Delsarte–Yudin bounds for 62 particles on the sphere S² with the long-range repulsion −r

N = 62 classical particles lie on the unit sphere in ℝ³, and r is the chord between two. The energy E sums −r over all 1891 pairs, and E₀ is its minimum.

Bounds are rounded outwards (lower ones down, upper ones up). Gaps come from the printed bounds, and shares of the gap are rounded so that they add up.

With t = x·y = 1 − r²/2, a pair has f(t) = −(2 − 2t)^(1/2). The zonal polynomials of S² are P₁ = t, P₂ = (3t² − 1)/2, P₃ = (5t³ − 3t)/2, P₄ = (35t⁴ − 30t² + 3)/8, P₅ = (63t⁵ − 70t³ + 15t)/8, P₆ = (231t⁶ − 315t⁴ + 105t² − 5)/16, P₇ = (429t⁷ − 693t⁵ + 315t³ − 35t)/16, … By the addition theorem, each structure factor S_k = 1 + (1/31) Σ_pairs P_k(t) is a sum of squares. For h = Σ c_k P_k,
E = 1922 c₀ − 31 h(1) + Σ_pairs (f − h) + 31 Σ_(k≥1) c_k S_k,
so E₀ ≥ 1922 c₀ − 31 h(1) if h ≤ f and c₁, c₂, … ≥ 0.

Where should h touch f? The uniform moments are ⟨t^j⟩ = 0, 1/3, 0, 1/5, 0, 1/7, 0, 1/9, 0, … If S₁ to S_m vanished, a particle's 61 partners would have Σ t^j = 62⟨t^j⟩ − 1 = −1, 59/3, −1, 57/5, −1, 55/7, −1, 53/9, −1, … up to j = m. Rule m, the Gauss or Radau quadrature for these sums, puts w partners at each root t of a polynomial. As f's derivatives are nonnegative, its Hermite interpolant there is an h ≤ f. Each has c_k ≥ 0, and proves E₀ ≥ 31 Σ w f. The last column is the rule's own 1 + Σ w P_(m+1)(t), which no real configuration can make negative. The table skips some m, and its entries are calculated from the unrounded t and w.
m | polynomial | t (w) | f(t) | lower bound | S_(m+1)
1 | 61t + 1 | −0.016 (61) | −1.426 | −2697 | −29
2 | (t + 1)(45t − 14) | −1 (15.24), 0.311 (45.76) | −2.000, −1.174 | −2609.9 | −32
3 | 87t² + 3t − 28 | −0.585 (30.45), 0.550 (30.55) | −1.780, −0.9483 | −2578.8 | −22
4 | (t + 1)(70t² − 25t − 14) | −1 (6.76), −0.303 (31.19), 0.660 (23.04) | −2.000, −1.614, −0.8245 | −2569.24 | −23
6 | (t + 1)(875t³ − 315t² − 375t + 63) | −1 (3.79), −0.584 (19.96), 0.156 (23.59), 0.788 (13.66) | −2.000, −1.780, −1.299, −0.6512 | −2562.05 | −18
7 | 805t⁴ + 70t³ − 660t² − 30t + 63 | −0.864 (10.53), −0.355 (19.75), 0.309 (19.79), 0.823 (10.93) | −1.931, −1.646, −1.175, −0.5942 | −2560.78 | −15
10 | (t + 1)(1848t⁵ − 525t⁴ − 1680t³ + 350t² + 280t − 25) | −1 (1.66), −0.810 (9.54), −0.413 (14.51), 0.084 (15.62), 0.551 (12.7), 0.872 (6.96) | −2.000, −1.903, −1.681, −1.353, −0.9477, −0.5051 | −2559.646 | −11
12 | (t + 1)(2145t⁶ − 297t⁵ − 2475t⁴ + 270t³ + 675t² − 45t − 25) | −1 (1.17), −0.864 (6.9), −0.570 (11.03), −0.176 (13.06), 0.246 (12.69), 0.619 (10.12), 0.883 (6.03) | −2.000, −1.931, −1.772, −1.533, −1.228, −0.8724, −0.4840 | −2559.5221 | −4.7
13 | degree 7 | −0.957 (3.41), −0.779 (7.51), −0.483 (10.59), −0.112 (12.12), 0.279 (11.81), 0.630 (9.64), 0.884 (5.91) | −1.978, −1.886, −1.722, −1.491, −1.201, −0.8607, −0.4816 | −2559.5129 | 2.2
At m = 14, the rule has a root outside (−1, 1). Rule 13 has S₁₅ = 14, S₁₆ = −1.1, S₁₇ = −5.3, S₁₈ = 1.6, S₁₉ = −0.94.

For an explicit h of degree 6, round the nodes to −1, −0.6, −0.6, 0.2, 0.2, 0.8, 0.8 (doubled where h is tangent). Calculated unrounded and shown to 5 decimals, f's divided differences are
order 0: −2, −1.78885, −1.78885, −1.26491, −1.26491, −0.63246, −0.63246
order 1: 0.52786, 0.55902, 0.65493, 0.79057, 1.05409, 1.58114
order 2: 0.07788, 0.11989, 0.16955, 0.43921, 0.87841
order 3: 0.03501, 0.06208, 0.19261, 0.73201
order 4: 0.02256, 0.09324, 0.38528
order 5: 0.03927, 0.2086
order 6: 0.09408
h = −2 + 0.52786(t + 1) + 0.07788(t + 1)(t + 0.6) + 0.03501(t + 1)(t + 0.6)² + 0.02256(t + 1)(t + 0.6)²(t − 0.2) + 0.03927(t + 1)(t + 0.6)²(t − 0.2)² + 0.09408(t + 1)(t + 0.6)²(t − 0.2)²(t − 0.8)
= −1.41495 + 0.71246t + 0.17882t² + 0.03765t³ + 0.02551t⁴ + 0.13334t⁵ + 0.09408t⁶
= −1.3368 + 0.7922 P₁ + 0.17858 P₂ + 0.07432 P₃ + 0.03515 P₄ + 0.01693 P₅ + 0.00652 P₆.
Here f − h = (t + 1)(t + 0.6)²(t − 0.2)²(t − 0.8)² f⁽⁷⁾(ξ)/5040 ≥ 0, h(1) = −0.2331 and E₀ ≥ −2562.2.

Rule 13 violates S₁₆ ≥ 0. Linear programs go further, with h ≤ f proved in interval arithmetic.
degree | k > 13 held at S_k ≈ 0 | nearest shells t (w) with w ≥ 0.01, uncertified | lower bound | next S_k ≤ −0.002 (k ≤ 36) | seconds
16 | 16 | 0.28 (11.79), 0.63 (9.63), 0.884 (5.91) | −2559.5128 | S₁₇ = −6.3 | 0.1
17 | 16, 17 | 0.291 (11.28), 0.632 (9.51), 0.884 (5.89) | −2559.5117 | S₁₈ = −4.2 | 0.1
18 | 16, 17, 18 | 0.304 (10.47), 0.634 (9.39), 0.884 (5.88) | −2559.5109 | S₁₉ = −7.1 | 0.1
19 | 16, 17, 18, 19 | 0.352 (7.11), 0.638 (9.07), 0.885 (5.85) | −2559.5095 | S₂₀ = −5.9 | 0.1
36 | 16, 17, 18, 19, 20, 21, 22, 23, 24, 27, 28, 31, 32, 33, 34, 35, 36 | 0.57 (5.3), 0.673 (5.1), 0.885 (5.75) | −2559.5058 | – | 0.2

The best of 1000 numerical descents has, numerically, the point group D5, 7 kinds of site and the Delaunay coordinations 5 (×12), 6 (×50), with t from −1 to 0.901. Its verified energy gives −2559.5058 ≤ E₀ ≤ −2559.4874. Random positions average −2521.33, so the correlation energy (the amount that the upper bound saves) is 38.16. Relative to the correlation energy, the gap is 360% at degree 1, 132% at 2, 51% at 3, 26% at 4, 6.7% at 6, 3.4% at 7, 0.42% at 10, 0.091% at 12, 0.067% at 13, 0.067% at 16, 0.064% at 17, 0.062% at 18, 0.058% at 19 and 0.048% at 36.

Of the remaining gap of 0.0184, Σ (f − h) supplies 41.0% (all shares are uncertified, and from unrounded values). Here the trial's pairs are assigned to the relaxed optimum's nearest shell in t, for the first 7 of 16:
r | partners, relaxed | partners, trial | share of gap
0.479 | 5.75 | 5.81 | 37.7%
0.809 | 5.10 | 4.84 | 2.7%
0.928 | 5.30 | 5.81 | 0.4%
1.188 | 8.50 | 7.74 | 0.2%
1.319 | 4.48 | 5 | under 0.1%
1.459 | 1.69 | 2.9 | under 0.1%
1.517 | 7.88 | 4.84 | under 0.1%
The S_k supply 59.0%, with 23.4% from those that the next table leaves out. Forbidding P_k at degree 36 adds the last column to the relative gap. A 0 means zero within the solvers' tolerance.
k | c_k | relaxed S_k | trial S_k | share of gap | loss
1 | 0.798 | 0 | 0 | 0% | 2300%
2 | 0.187 | 0 | 1.5×10⁻⁶ | 0.1% | 294%
10 | 0.00193 | 0 | 0.020 | 6.5% | 0.65%
11 | 0.000925 | 0 | 0.037 | 5.8% | 0.30%
12 | 0.000363 | 0 | 0.027 | 1.7% | 0.10%
13 | 9.28×10⁻⁵ | 0 | 0.69 | 10.8% | 0.018%
14 | 0 | 6.2 | 7.5 | 0% | 0
15 | 0 | 6.3 | 1.5 | 0% | 0
16 | 3.44×10⁻⁵ | 0 | 1.8 | 10.7% | 0.0050%

No slack term can exceed the gap, so a ground state has every r ≥ 0.23 (by interval bounds on the last f − h; the trial's least is 0.446) and S₁ ≤ 0.0184/(31c₁) ≤ 0.00075, or |Σx| ≤ 0.22.